Using the spin of an open shell in a 2-RDM bound: 6 electrons in 6 orbitals of the triplet C=C=C(C)[C]C

The triplet C₆H₈ (SMILES C=C=C(C)[C]C, with its heavy atoms numbered from the left). Bond lengths in Å: C3–C5 1.36; C5–C6 1.45. We keep 6 electrons in 6 localized ROHF/6-31G orbitals of the triplet, and freeze the other 38. Filled in the mean field: 1 = σ(C3–C5), 2 = σ(C5–C6). Half filled: 3 = sp(C5), 4 = p(C2) − p(C5). Empty: 5 = σ*(C5–C6), 6 = σ*(C3–C5).

H = Σ h_pq E_pq + ½ Σ (pq|rs)(E_pq E_rs − δ_qr E_ps), where E_pq = a_p†a_q + b_p†b_q, and a and b annihilate up and down electrons. Our bounds are for this finite model, defined by these rounded integrals, with h_pq = h_qp, (pq|rs) = (qp|rs) = (rs|pq) and all others zero. Repulsion integrals under 15 were replaced by their mean field. All energies are in millihartree.
h11 = −3273, h22 = −3118, h33 = −2600, h44 = −2292, h55 = −2061, h66 = −2014, h12 = −98, h13 = −18, h15 = −4, h16 = 311, h23 = −23, h25 = −381, h26 = −6, h35 = 57, h36 = −41, h56 = 90
(11|11) = 742, (11|22) = 391, (11|33) = 473, (11|44) = 432, (11|55) = 411, (11|66) = 681, (22|22) = 705, (22|33) = 464, (22|44) = 408, (22|55) = 647, (22|66) = 419, (33|33) = 583, (33|44) = 419, (33|55) = 457, (33|66) = 474, (44|44) = 415, (44|55) = 399, (44|66) = 429, (55|55) = 646, (55|66) = 432, (66|66) = 679
(13|13) = 41, (14|14) = 36, (15|15) = 20, (16|16) = 145, (23|23) = 41, (24|24) = 34, (25|25) = 146, (26|26) = 21, (34|34) = 30, (35|35) = 32, (36|36) = 32, (45|45) = 22, (46|46) = 22, (56|56) = 23
(11|13) = −25, (11|15) = −35, (11|25) = 98, (11|26) = −31, (11|35) = −52, (11|36) = −31, (22|15) = 28, (22|16) = −87, (22|23) = −22, (22|25) = 24, (22|26) = 34, (22|35) = 26, (22|36) = 47, (33|13) = 43, (33|15) = −18, (33|16) = −91, (33|23) = 45, (33|25) = 98, (33|26) = 18, (33|56) = 35, (44|16) = −66, (44|25) = 83, (55|15) = 22, (55|16) = −94, (55|23) = −27, (55|26) = 24, (55|35) = 17, (55|36) = 37, (66|13) = −27, (66|15) = −25, (66|25) = 106, (66|26) = −23, (66|35) = −42, (66|36) = −20
(12|16) = −16, (13|15) = −16, (13|16) = −22, (13|23) = 19, (13|36) = −17, (13|56) = 20, (14|24) = 21, (14|34) = 16, (14|46) = −25, (15|36) = 18, (15|56) = −15, (16|25) = −36, (16|36) = −25, (23|25) = 24, (23|26) = 16, (23|35) = 15, (23|56) = 19, (24|34) = 15, (24|45) = 25, (25|35) = −29, (26|35) = 17, (26|56) = 17

How cheaply can we narrow the window on the energy E of the lowest triplet, and how much comes from its spin alone? The variational 2-RDM (two-electron reduced density matrix) lower bound, or bootstrap, is a semidefinite program. Its unknowns are the one- and two-body moments (expectation values), and it minimizes ⟨H⟩ under conditions that the true state meets. The moments that it finds, the minimizer, need not be those of any state. They can be taken real, and averaged over spin rotations and the changes of orbitals' signs that leave H unchanged. For an open shell, averaging over rotations makes the program smaller but the bound weaker. We start with the sum rules ⟨N⟩ = 6, ⟨E_pq N⟩ = 6⟨E_pq⟩ and ⟨S²⟩ = 2, and with ⟨O†O⟩ ≥ 0 for every O that removes two electrons (the P condition), adds two (Q) or moves one (G). Our plan from the start is to take the state with Sz = S in place of the average over rotations. In the first step we compare that with some cheap conditions, and then we set a target for the gap. At each later step we try further conditions, going on to larger ones, up to a limit, if none gains much. We shortlist them by their results, and from that list keep the cheapest that meets the target, or else the cheapest that gains at least half as much as the best.

For orbital 1, say, α1 = a1†a1, β1 = b1†b1, α1′ = 1 − α1, n1 = E11, m1 = 2 − n1, q1 = n1 − 1, S1 is its spin, and z1, s1 and d1 project on zero, single and double occupation. A configuration lists the number of electrons in each orbital. The upper bound comes from a trial state, here the lowest triplet eigenvector, at −10898.919. Its main configurations, with their weights rounded down, are 221100 98.5%, 201120 0.50%, 021102 0.32%, 211110 0.22%, 121101 0.14%, 111111 0.05%. Numbers are computed in floating point unless they are called proved. Proved bounds are rounded outwards. Unproved energies and gains can be off by 1 in their last digit, as we round them so that they add up. Working uses the printed numbers, an expectation value given without working uses the unrounded moments, and a 0 may be a small number rounded.

Step 1. P, Q and G give −10907.516, which leaves a gap of 8.597. We show a few of the moments, rounded, in units of 10⁻⁴. We mostly pick ones that differ a lot from the trial state's, or that a test below depends on.
moment | meaning | trial state | minimizer
z2 | σ(C5–C6) empty | 54 | 88
m1m2 | holes in σ(C3–C5) times holes in σ(C5–C6) | 7 | 115
m1n5 | holes in σ(C3–C5) times electrons in σ*(C5–C6) | 13 | 117
m2n5 | holes in σ(C5–C6) times electrons in σ*(C5–C6) | 247 | 353
S2·S4 | spin correlation of σ(C5–C6) and orbital 4 | −6 | 9
E61² | a pair from σ(C3–C5) to σ*(C3–C5) | −1148 | −1329
E41E64 | electrons from σ(C3–C5) to orbital 4 and from orbital 4 to σ*(C3–C5) | 453 | 801
Against the trial state, the minimizer changes the terms of H that move no electrons by +9.06. Among the others, it saves most on moving a pair from σ(C3–C5) to σ*(C3–C5) (−2.62), then two electrons from σ(C3–C5) and σ(C5–C6) to σ*(C5–C6) and σ*(C3–C5) (−2.52), then an electron from σ(C3–C5) to σ*(C3–C5) (−2.40).

In this step we search separately for inequalities that involve the total spin, and reserve up to two numbered tests for them, even if other kinds of test promise more. To find the other numbered tests, we scan thousands of simple inequalities at the minimizer, and pick a few that it breaks, favouring short ones with a large estimated gain.

(1) While σ(C5–C6) holds one electron, the other orbitals have spin ½ or 3/2, to make 1 in all. Then S2·S = ½(S² + S2² − (S − S2)²) is 1 or −½. So S2·S ≤ s2.
⟨S2·S⟩ = ⟨¾ s2 + S1·S2 + S2·S3 + S2·S4 + S2·S5 + S2·S6⟩ = ¾(5) + 2 + 7 + 9 + (−1) + (−1) = 19.75
⟨s2 − S2·S⟩ = 5 − 19.75 = −14.75, which is impossible. The trial state gives 16.9. Mixing in 14.75/31.65 ≈ 47% of the trial state would repair it, so alone it can close at most that much of the gap.

Erdahl's T1 condition is ⟨O†O + OO†⟩ ≥ 0 for any sum O of products of three annihilators. The three-body terms cancel.
(2) This tests the amplitude for moving an electron from σ(C5–C6) to σ*(C5–C6) with the T1 operators u = a2b4a5, v = a2b2a4 and w = a4a5b5, writing (u,v) for ⟨u†v + vu†⟩.
(u,u) = ⟨α2β4α5 + α2′β4′α5′⟩ = ⟨¼ m2 + ¼ n5 − ¼ m2q4 − ¼ m2n5 + ¼ q4n5 − ⅓ S2·S4 + ⅓ S2·S5 − ⅓ S4·S5⟩ = ¼(180) + ¼(181) − ¼(3) − ¼(353) + ¼(5) − ⅓(9) + ⅓(−1) − ⅓(6) ≈ −2.8, which is already impossible
(v,v) = ⟨α2β2α4 + α2′β2′α4′⟩ = ⟨½ − ½ m2 + ½ q4 + z2 − ½ m2q4⟩ = 5000 − ½(180) + ½(−9) + 88 − ½(3) = 4992
(w,w) = ⟨α4α5β5 + α4′α5′β5′⟩ = ⟨½ − ½ q4 − ½ n5 + d5 + ½ q4n5⟩ = 5000 − ½(−9) − ½(181) + 90 + ½(5) = 5006.5
(u,v) = ⟨a5†b4†b2a4⟩ = ⟨⅙ E52 + ⅙ E52q4 + ⅓ E42E54⟩ = ⅙(−34) + ⅙(0) + ⅓(−830) ≈ −282
(u,w) = ⟨−a4†b5†b4a2⟩ = ⟨−⅙ E52 − ⅙ E52q4 − ⅓ E42E54⟩ = −⅙(−34) − ⅙(0) − ⅓(−830) ≈ 282
(v,w) = ⟨a5†b5†b2a2⟩ = ⟨½ E52²⟩ = ½(−1571) = −785.5
For O = 19u + v − w, (O,O) = 361(−2.8) + 4992 + 5006.5 + 38(−282) − 38(282) − 2(−785.5) ≈ −10873, which is impossible. The trial state gives 2963.

T2 is like T1, but for products of a creator followed by two annihilators.
(3) This tests the amplitude for moving an electron from σ(C3–C5) to σ*(C3–C5) with the T2 operators u = E41a6, v = E41a1 and w = E46a6.
(u,u) = ⟨½ m1 + ½ n6 + ½ m1q4 − ½ m1n6 − ½ q4n6 − 2 S1·S4⟩ = ½(137) + ½(138) + ½(4) − ½(267) − ½(5) − 2(1) = 1.5
(v,v) = ⟨½ − ½ m1 − ½ q4 + z1 + ½ m1q4⟩ = 5000 − ½(137) − ½(−9) + 67 + ½(4) = 5005
(w,w) = ⟨½ + ½ q4 − ½ n6 + d6 − ½ q4n6⟩ = 5000 + ½(−9) − ½(138) + 67 − ½(5) = 4991
(u,v) = ⟨−½ E61m1 − ½ E61q4 − ½ E41E64⟩ = −½(1) − ½(−1) − ½(801) = −400.5
(u,w) = ⟨½ E61n6 + ½ E41E64⟩ = ½(3) + ½(801) = 402
(v,w) = ⟨½ E61²⟩ = ½(−1329) = −664.5
For O = 12u + v − w, (O,O) = 144(1.5) + 5005 + 4991 + 24(−400.5) − 24(402) − 2(−664.5) = −7719, which is impossible. The trial state gives 3986. So alone it can close at most 7719/11705 ≈ 66% of the gap.

T2′ extends T2 by letting each of its two squares add its own single annihilators, on any of the same orbitals, to O. Braces limit O to some orbitals. Three sets in braces give the orbitals for each of O's three factors. Doublet or quartet limits O to that spin. We can ask that a few orbitals have a positive reduced density matrix, with only the electron numbers and spins that the other orbitals can complete. Its higher moments are new unknowns, shared with any other condition on those orbitals.
A condition's cost is its number of Lagrange multipliers: one for an equation or inequality, and r(r + 1)/2 for each spin block with r rows, which makes 2034 for P, Q and G. Its least eigenvalue is that of its matrix at the current minimizer, in the moments' units, with a row for each distinct product of operators. Its gain is the rise in the bound when we add it and solve again. A density matrix has a row for each allowed state. Higher moments are chosen to make the least eigenvalue as large as possible, even where kept conditions share them.
Instead of averaging over rotations, we can take the member |ψ⟩ of the multiplet with Sz = S. Its up and down moments are then separate unknowns, the sum rules say that N↑ − 4, N↓ − 2 and S₊ = Σ a_p†b_p annihilate it, and each block has one change in Sz instead of one spin.
To search for good orbitals for a type of condition, we estimate the gains of many choices, solve with up to three of the most promising, and list the best. Other candidates may just take the orbitals of a numbered test. In all we solve with 15 conditions, and list 10.
condition | cost | least eigenvalue | gain
(3) alone | 1 | – | 0.216
(1) alone | 1 | – | 0.035
(1) for every choice of orbitals | 6 | – | 0.104
doublet T2 on {2,5}†{4}{2,5} | 36 | −63 | 0.850
T1 on {2,4,5} | 37 | −49 | 0.999
density matrix of {2,4,5} | 103 | −5.1 | 1.388
T2′ on {2,5}†{4}{2,5} | 115 | −64 | 1.372
(3) for every choice of orbitals | 120 | – | 0.442
density matrices of {1,3,6}, {1,4,6} and {2,4,5} | 309 | −5.1 | 3.035
P, Q and G for Sz = S | 5772 | – | 7.192
Taking Sz = S gains most in this table, but we put a low cap on the others' cost. Adding all of T1 instead would gain 7.492 at a cost of 2695. As planned, we take Sz = S from now on, and the gap falls to 1.405. We set a target of 0.1.

Step 2.
moment | meaning | trial state | minimizer
m1m2 | holes in σ(C3–C5) times holes in σ(C5–C6) | 7 | 61
α3 − β3 | spin density of sp(C5) | 9972 | 9960
α5 − β5 | spin density of σ*(C5–C6) | 15 | 20
E61² | a pair from σ(C3–C5) to σ*(C3–C5) | −1148 | −1178
E65q4 | an electron from σ*(C5–C6) to σ*(C3–C5), times excess electrons in orbital 4 | 0 | 2

The negative eigenvalues of the whole T1 matrix, over spin orbitals, add up to −235 in those units, with most weight on products of the orbitals 156 (9%), 256 (8%), 126 (6%) and 136 (6%). Those of T2 add up to −1147, led by 6†16 (3%), 2†16 (3%), 1†16 (3%) and 5†16 (3%).

(4) This tests the amplitude for moving an electron from σ*(C5–C6) to σ*(C3–C5) with the T2 operators u = b5†a4b4 and v = b6†a4b4.
(u,u) = ⟨α4β4β5′ + α4′β4′β5⟩ = ⟨β5 + α4β4 − α4β5 − β4β5⟩ = 68 + 0 − 66 − 2 = 0
(v,v) = ⟨α4β4β6′ + α4′β4′β6⟩ = ⟨β6 + α4β4 − α4β6 − β4β6⟩ = 45 + 0 − 43 − 4 = −2, which is already impossible
(u,v) = ⟨b6†b5 − b6†b5α4 − b6†b5β4⟩ = −6 − (−6) − 1 = −1
For O = u + v, (O,O) = 0 + (−2) + 2(−1) = −4, which is impossible. The trial state gives 0.

Spin-resolved P, Q and G count only the part of O|ψ⟩ whose spin equals its Sz = M ≥ 0. With O′ = [S₊, O] and O″ = [S₊, O′], its squared norm is ⟨O†O⟩ − ⟨O′†O′⟩/(2M + 2) + ⟨O″†O″⟩/(2(2M + 2)(2M + 3)).
We solve with 14 conditions, and list 9.
condition | cost | least eigenvalue | gain
density matrix of {4,5,6} | 205 | – | 0.007
T2′ on {4,6} | 216 | −1.5 | 0.004
T2′ on {2,3,6}†{6}{1,6} | 432 | −3.7 | 0.007
T2 on {1,6}†{2,3}{2,5} | 462 | −5.0 | 0.041
T1 on {1,3,5,6} | 620 | −8.6 | 0.298
spin-resolved Q | 906 | −5.8 | 0.031
spin-resolved P | 906 | −4.3 | 0.037
T2 on {2,3,5}†{1,6}{1,3,6} | 1212 | −6.9 | 0.136
spin-resolved G | 3960 | −11 | 0.219
We keep T1 on {1,3,5,6}, and the gap falls to 1.107.

Step 3. The unit is now 10⁻⁵.
moment | meaning | trial state | minimizer
m1m2 | holes in σ(C3–C5) times holes in σ(C5–C6) | 75 | 498
m2q4 | holes in σ(C5–C6) times excess electrons in orbital 4 | 0 | −54
α3 − β3 | spin density of sp(C5) | 99723 | 99634
α5 − β5 | spin density of σ*(C5–C6) | 146 | 185
E61² | a pair from σ(C3–C5) to σ*(C3–C5) | −11477 | −11703

The negative eigenvalues of T2 add up to −8740, led by 2†25 (3%), 5†25 (3%), 6†16 (3%) and 6†25 (3%).

(5) An orbital that is empty or doubly occupied acts as a spin ½ (Anderson's pseudospin), which adding a pair flips. W = ¼[(n2 − 1)(n4 − 1) + (E24² + E42²)] is a product of the pseudospins of σ(C5–C6) and orbital 4. It is ¼ or −¾ if neither is singly occupied, and otherwise 0. So W ≤ ¼(1 − s4).
⟨¼(1 − s4) − W⟩ = ⟨½ − ¼ α2′ − ¼ β2′ − ½ α4 − ½ β4 + ¼ α2′α4 + ¼ β2′α4 + ¼ α2′β4 + ¼ β2′β4 + ½ α4β4 − a4†b4†b2a2⟩ = 50000 − ¼(651) − ¼(856) − ½(99847) − ½(152) + ¼(617) + ¼(720) + ¼(6) + ¼(110) + ½(3) − 1 = −12.5, which is impossible. The trial state gives 0.

(6) X = α2′ + α4 + β4 − 1 takes integer values, so X(X − 1) ≥ 0.
⟨½X(X − 1)⟩ = ⟨1 − α2′ − α4 − β4 + α2′α4 + α2′β4 + α4β4⟩ = 100000 − 651 − 99847 − 152 + 617 + 6 + 3 = −24, which is impossible. The trial state gives 0.

We solve with 10 conditions, and list 9.
condition | cost | least eigenvalue | gain
density matrix of {2,4} | 26 | – | 0.018
(6) for every choice of orbitals | 30 | – | 0.016
(5) for every choice of orbitals | 30 | – | 0.016
T2′ on {1,6}†{2,5}{2,5} | 348 | −26 | 0.011
density matrices of {2,3,4}, {2,3,5}, {2,4,5} and {2,4,6} | 820 | – | 0.076
spin-resolved P | 906 | −14 | 0.009
spin-resolved Q | 906 | −27 | 0.031
T2 on {4}†{1,2,3,5}{1,2,5,6} | 1232 | −60 | 0.253
spin-resolved G | 3960 | −62 | 0.178
We keep T2 on {4}†{1,2,3,5}{1,2,5,6}, and the gap falls to 0.854.

Step 4. The unit is now 10⁻⁴.
moment | meaning | trial state | minimizer
m1m2 | holes in σ(C3–C5) times holes in σ(C5–C6) | 7 | 49
m2n6 | holes in σ(C5–C6) times electrons in σ*(C3–C5) | 13 | 55
α3 − β3 | spin density of sp(C5) | 9972 | 9963
α5 − β5 | spin density of σ*(C5–C6) | 15 | 18
E61² | a pair from σ(C3–C5) to σ*(C3–C5) | −1148 | −1171
Against the trial state, the minimizer changes the terms of H that move no electrons by +1.30. Among the others, it saves most on moving a pair from σ(C3–C5) to σ*(C3–C5) (−0.34), then two electrons from σ(C5–C6) and sp(C5) to σ*(C5–C6) and σ*(C3–C5) (−0.28), then a pair from σ(C5–C6) to σ*(C5–C6) (−0.23).

The negative eigenvalues of T1 add up to −128, led by 256 (12%), 126 (9%), 125 (8%) and 156 (7%). Those of T2 add up to −604, led by 2†25 (4%), 6†16 (3%), 5†25 (3%) and 6†25 (3%).

We solve with 17 conditions, and list 11.
condition | cost | least eigenvalue | gain
density matrix of {3,5,6} | 205 | – | 0.022
density matrices of all pairs | 390 | – | 0.002
density matrices of {1,2,4}, {1,2,6}, {2,3,5} and {3,5,6} | 820 | – | 0.097
spin-resolved Q | 906 | −1.4 | 0.019
spin-resolved P | 906 | −0.43 | 0.003
T2′ on {1,6}†{2,5}{2,3,5} | 1098 | −3.3 | 0.041
T2 on {1,3,6}†{2,5}{2,3,5} | 1212 | −4.5 | 0.081
T2 on {1,2,5,6}†{2,3,5}{2,3,5} | 2508 | −4.5 | 0.126
T1 on {1,2,3,5,6} | 2660 | −8.5 | 0.789
T2′ on {2,5}†{1,3,5}{1,3,5,6} | 2912 | −4.8 | 0.093
spin-resolved G | 3960 | −3.1 | 0.105
We keep T1 on {1,2,3,5,6}, and the gap falls to 0.065.

That meets the target. All three spin-resolved conditions, in place of our additions, would leave 1.165. Leaving out each addition in turn would lose 0.000, 0.012 and 0.789. So T2 on {4}†{1,2,3,5}{1,2,5,6}, the costliest that the target can spare, could now be dropped, which would save 1232 and leave a gap of 0.077. For comparison, P, Q and G for Sz = S would leave 0.051 with all of T1 at a cost of 8610, or 0.002 with all of T2′ at a cost of 109632.

For the conditions that we kept, the Lagrange multipliers write H as a constant plus terms with nonnegative expectation values (a sum-of-squares certificate, too long to print). Rounding them and the trial state, checking in exact arithmetic and rounding the result outwards proves −10898.985 ≤ E ≤ −10898.919.
Evaluating the certificate in the trial state shows where the remaining gap is, rounded so as to add up: 0.004 in P, 0.006 in Q, 0.032 in G, 0.005 in T2 on {4}†{1,2,3,5}{1,2,5,6} and 0.018 in T1 on {1,2,3,5,6}. The other condition has under 0.001.